The monomer–dimer gas on the stacked Lieb lattice with two types of bond

The infinite stacked Lieb lattice has sites A, B and C in each cell (r₁,r₂,r₃). With a bare letter meaning cell 0, the bonds of type 1 are the translates of A–A(0,0,1), A–B, A–B(−1,0,0), A–C and A–C(0,−1,0); those of type 2 are the translates of B–B(0,0,1) and C–C(0,0,1). Dimers cover bonds, no two sharing a site, with activity z on type 1 and 2z on type 2, where z = 1. Bound the pressure p = lim (ln Z)/N per site.

Bounds are rounded outwards (lower ones down, upper ones up). Gaps and percentages come from the printed numbers.

By Heilmann–Lieb the matching polynomial's roots are real, with squares x ≤ 4×5 = 20, as a path continues along bonds of total weight at most 5. So p is the mean of g(x) = ½ ln(1 + x), whose derivatives alternate in sign. By Godsil, ⟨xᵏ⟩ counts closed walks of length 2k on the tree of self-avoiding paths, each outward step weighted by its activity over z.

From A, the paths of 1, 2, … steps weigh 6, 30, 134, 574, 2598, and the closed walks of 2, 4, … steps 6, 6² + 6×5 = 66, 6³ + 2×6×30 + 6×5² + 134 = 860, then 12114 and 178548.
From B or C, the paths of 1, 2, … steps weigh 6, 26, 122, 554, 2458, and the closed walks of 2, 4, … steps 6, 6² + 2×5 + 2×2×4 = 62, 6³ + 2×6×26 + 2×5² + 2×2×4² + 122 = 764, then 10326 and 147780.
With four rings of 4 bonds per cell, of total weight 8, the mean first departs from that on the tree of all non-reversing paths at k = 4: 32830/3 − 8×8/3 = 10922.

For k = 0, 1, …, the moments mₖ = ⟨xᵏ⟩ begin 1, 6, 190/3, 796, 10922, 158036, 7108180/3, 109306712/3. The means of (20 − x)xᵏ begin 14, 170/3, 1412/3, 4998, 60404, 2373980/3.

A Gauss, Radau or Lobatto rule replaces the spectrum by a few weighted nodes with the same moments up to order K, fixing none, one or both ends of x's range as nodes. The others are the roots of a polynomial that is orthogonal under the weight which vanishes at those ends. The rule integrates a Hermite interpolant of g, whose remainder has one sign, so rules with a node at 0 give lower bounds and the others upper bounds.
K = 1: Lobatto gives (7/10) g(0) + (3/10) g(20), so p ≥ 0.456.
   Gauss gives g(6), so p ≤ 0.973.
K = 2: Radau gives (41/95) g(0) + (54/95) g(95/9), so p ≥ 0.695.
   Radau gives (294/335) g(85/21) + (41/335) g(20) ≈ 0.7104 + 0.1863, so p ≤ 0.897.
K = 3: Lobatto gives 0.3589 g(0) + 0.5834 g(706/85) + 0.057713 g(20) ≈ 0 + 0.6507 + 0.0879, so p ≥ 0.738.
   Gauss, from the roots of 123x² − 1872x + 3442, gives 0.6471 g(2.139) + 0.3529 g(13.08) ≈ 0.370 + 0.467, so p ≤ 0.837.
K = 4: Radau, from the roots of 1721x² − 34017x + 130749, gives 0.2726 g(0) + 0.4913 g(5.225) + 0.2361 g(14.54) ≈ 0 + 0.449 + 0.324, so p ≥ 0.773.
   Radau, from the roots of 691x² − 8857x + 12619, gives 0.5695 g(1.633) + 0.4015 g(11.18) + 0.02896 g(20) ≈ 0.276 + 0.502 + 0.044, so p ≤ 0.822.
K = 5: Lobatto, from the roots of 138809x² − 2408628x + 7762827, gives 0.2417 g(0) + 0.45677 g(4.277) + 0.28659 g(13.07) + 0.014961 g(20) ≈ 0 + 0.3799 + 0.3789 + 0.0228, so p ≥ 0.781.
   Gauss, from the roots of 106931x³ − 2598414x² + 15502767x − 13567458, gives 0.4566 g(1.053) + 0.3759 g(7.802) + 0.16745 g(15.445) ≈ 0.1642 + 0.4088 + 0.2344, so p ≤ 0.808.

Gaps are relative to the last row's midpoint, p ≈ 0.796, and some odd K are skipped.
K | p ≥ | p ≤ | gap/p
6 | 0.789 | 0.804 | 1.9%
7 | 0.7920 | 0.7998 | 0.98%
8 | 0.7943 | 0.7986 | 0.54%
10 | 0.7956 | 0.7971 | 0.19%
12 | 0.79610 | 0.79657 | 0.059%
13 | 0.79617 | 0.79644 | 0.034%
These rules and 13 exact moments took 2 s. The Mayer series begins 3 − 95/6 + 398/3 − 5461/4 ≈ −1245, with growing terms. At K = 8, knowing only x ≤ 40 gives p ≤ 0.7993, and having no ceiling p ≤ 0.7998, which multiply the gap by 1.2 and 1.3.

The covered share of the sites is ρ = ⟨zx/(1 + zx)⟩. Its derivatives in x alternate too, and the rules without the top node are Padé approximants. These are the first few.
ρ ≤ 6z/(1 + 6z) ≤ 0.8572
ρ ≥ 54z/(9 + 95z) ≥ 0.5192
ρ ≤ (738z + 3442z²)/(123 + 1872z + 3442z²) ≤ 0.7689
ρ ≥ (30978z + 285316z²)/(5163 + 102051z + 392247z²) ≥ 0.6332
ρ ≤ (1924758z + 26454562z² + 40702374z³)/(320793 + 7795242z + 46508301z² + 40702374z³) ≤ 0.7247
K = 13 gives 0.6920 ≤ ρ ≤ 0.6938. The Bethe approximation, which ignores rings, gives p ≈ 0.79530, and that lies 0.11% of p below the lower bound.